Moment hierarchy for the mixed-spin (1, 1/2) Heisenberg model on the Lieb lattice

Spins 1 (A sites) and 1/2 (B sites) sit on the infinite Lieb lattice (a square lattice with an extra site on every bond). Its 2D cell has three sites (A, B1, B2), and B1(0,1) is B1 shifted by (0,1) cells. Each cell's four bonds are equivalent, with J = 1: A–B1, A–B1(0,1), A–B2, A–B2(1,0).
H = Σ J Sᵢ·Sⱼ counts each bond once, with ħ = 1. Bound the ground-state energy per site, e.

Bounds and proved ranges are rounded outwards (lower ends down, upper ends up). Gaps and percentages come from the printed numbers.

Let c be the mean of ⟨S·S⟩ over the bonds. Then e = (4/3)c. Squares give a first bound. Their four-spin terms cancel by S×S = iS, and an unbonded pair is given its extreme S·S.
Let S be A's spin, and L the sum over B1, B1(0,1), B2, B2(1,0). For U = −3S − L + iS×L and V = 3 + S·L,
  0 ≤ U†·U + V² = 27 + 15S·L + 3L².
On average S·L = 4c and L² ≤ 6, so 60c ≥ −45.
Multiplying by 1/45 gives e ≥ −1.0000.

Any state bounds e from above. These repeat a unit along the given cell vectors, perhaps with commuting or disjoint gates on top, so that interval arithmetic can evaluate them on the infinite lattice.
optimized unit | repeated by | e ≤
three unentangled spins | (1,0) (0,1) | −0.6666
three spins with 4 commuting gates exp(−iθSᶻSᶻ), one a bond, in local axes | (1,0) (0,1) | −0.8526
two 12-site clusters | (2,2) (2,−2) | −0.8339
one 12-site cluster joined by one 4-site, one 3-site and one 2-site gate | (2,0) (0,2) | −0.8873

The matrix ⟨P†Q⟩ over any list of operators is positive semidefinite in every state. A ground state averaged over symmetries keeps its energy, so entries can be equated under translations and 8 point operations, and many vanish or coincide by spin symmetries and time reversal. Optimizing over the remaining entries, or moments, is a semidefinite program, whose dual certificate is verified in interval arithmetic. Lists are centred on A and B1, with 1 included, and reach is the sum of an operator's sites' distances from the centre, in bonds. For example, with A, B1, B2 as sites 0 to 2, the matrix's real part, summed over components, includes
P \ Q | S₀ | S₁ | S₂ | iS₀×S₁ | iS₀×S₂
S₀ | 2 | c | c | −c | −c
S₁ | c | 3/4 | ⟨S₁·S₂⟩ | c | 0
S₂ | c | ⟨S₁·S₂⟩ | 3/4 | 0 | c
iS₀×S₁ | −c | c | 0 | 1 − (1/2)c | 2⟨S₁·S₂⟩ − Re⟨(S₀·S₁)(S₀·S₂)⟩
iS₀×S₂ | −c | 0 | c | 2⟨S₁·S₂⟩ − Re⟨(S₀·S₁)(S₀·S₂)⟩ | 1 − (1/2)c

rung | operators added (how many at each centre) | moments | e ≥ | relative gap to −0.8873 | seconds
1 | Sᵢ to reach 1 (5+3) | 4 | −1.6330 | 84% | <0.1
2 | Sᵢ to reach 8 (105+111) | 123 | −1.6330 | 84% | 0.2
3 | Sᵢ·Sⱼ on bonds to reach 9 (52+46) | 190 | −1.1241 | 27% | 0.3
4 | Sᵢ×Sⱼ on bonds to reach 11 (72+72) | 378 | −0.9421 | 6.2% | 1
5 | rank-2 SᵢSⱼ on bonds to reach 9 (52+46) | 378 | −0.9421 | 6.2% | 1
6 | products of spins two steps apart to reach 4 (66+57) | 823 | −0.9345 | 5.3% | 3
7 | three-spin products to reach 5 (40+52) | 1351 | −0.9202 | 3.7% | 6
8 | Sᵢ·Sⱼ on bonds to reach 15 (128+128); Sᵢ×Sⱼ on bonds to reach 15 (128+128); rank-2 SᵢSⱼ on bonds to reach 15 (128+128); products of spins two steps apart to reach 10 (366+333); three-spin products to reach 10 (200+156) | 4211 | −0.9173 | 3.4% | 86
Rank 2 is the symmetric traceless part of the tensor product, and pairs two steps apart get all three products. Three-spin products live on connected triples, as Sᵢ(Sⱼ·Sₖ) and Sᵢ·(Sⱼ×Sₖ). The levels of a two-arm star require 2c ≥ −1.5, but rungs 1, 2 and 3 have −2.450, −2.450 and −1.686. Rung 4 has −1.413.

Starting from rung 7's −0.9202, each group of operators is either dropped or extended by one shell, and the extensions' gains were used to choose rung 8:
operators | e ≥ if dropped | next reach (how many) | moments | e ≥ if extended
Sᵢ | −0.9395 | not run | – | –
Sᵢ·Sⱼ on bonds | −0.9214 | 11 (72+72) | 1411 | −0.9202
Sᵢ×Sⱼ on bonds | −0.9417 | 13 (100+94) | 1488 | −0.9199
rank-2 SᵢSⱼ on bonds | −0.9202 | 11 (72+72) | 1411 | −0.9202
products of spins two steps apart | −0.9244 | 6 (150+117) | 1632 | −0.9191
three-spin products | −0.9345 | 6 (88+76) | 1731 | −0.9191
Dropping Sᵢ×Sⱼ on bonds costs most, 0.0215 or 65% of that rung's gap. Adding Sᵢ·Sⱼ on bonds gained 0.5089 at first, but only 0.0012 of that is lost by dropping them now.

Rung 8 raises the −1.0000 worked out above to −0.9173, with a separate certificate that isn't printed. So −0.9173 ≤ e ≤ −0.8873, which is 0.2207 to 0.2507 below the unentangled state's −0.6666. Quantum Monte Carlo on 972 sites at temperature 1/20 gives an uncertified −0.8959 ± 0.0002, 71% of the way from the lower bound to the upper. Minimizing and maximizing a mean under rung 7 and e ≤ −0.8873 bounds it too.
symmetry-averaged mean | rung 8, uncertified | proved range
S·S on A–A(1,0) (2 steps) | 0.708 | 0.412 to 0.904
S·S on A–B1(1,0) (3 steps) | −0.328 | −0.483 to −0.107
S·S on A–B1(0,−1) (3 steps) | −0.322 | −0.517 to −0.043
S·S on A–A(1,1) (4 steps) | 0.611 | −0.021 to 0.946
S·S on A–A(2,0) (4 steps) | 0.577 | −0.229 to 0.973 (valid, but the solve stopped short)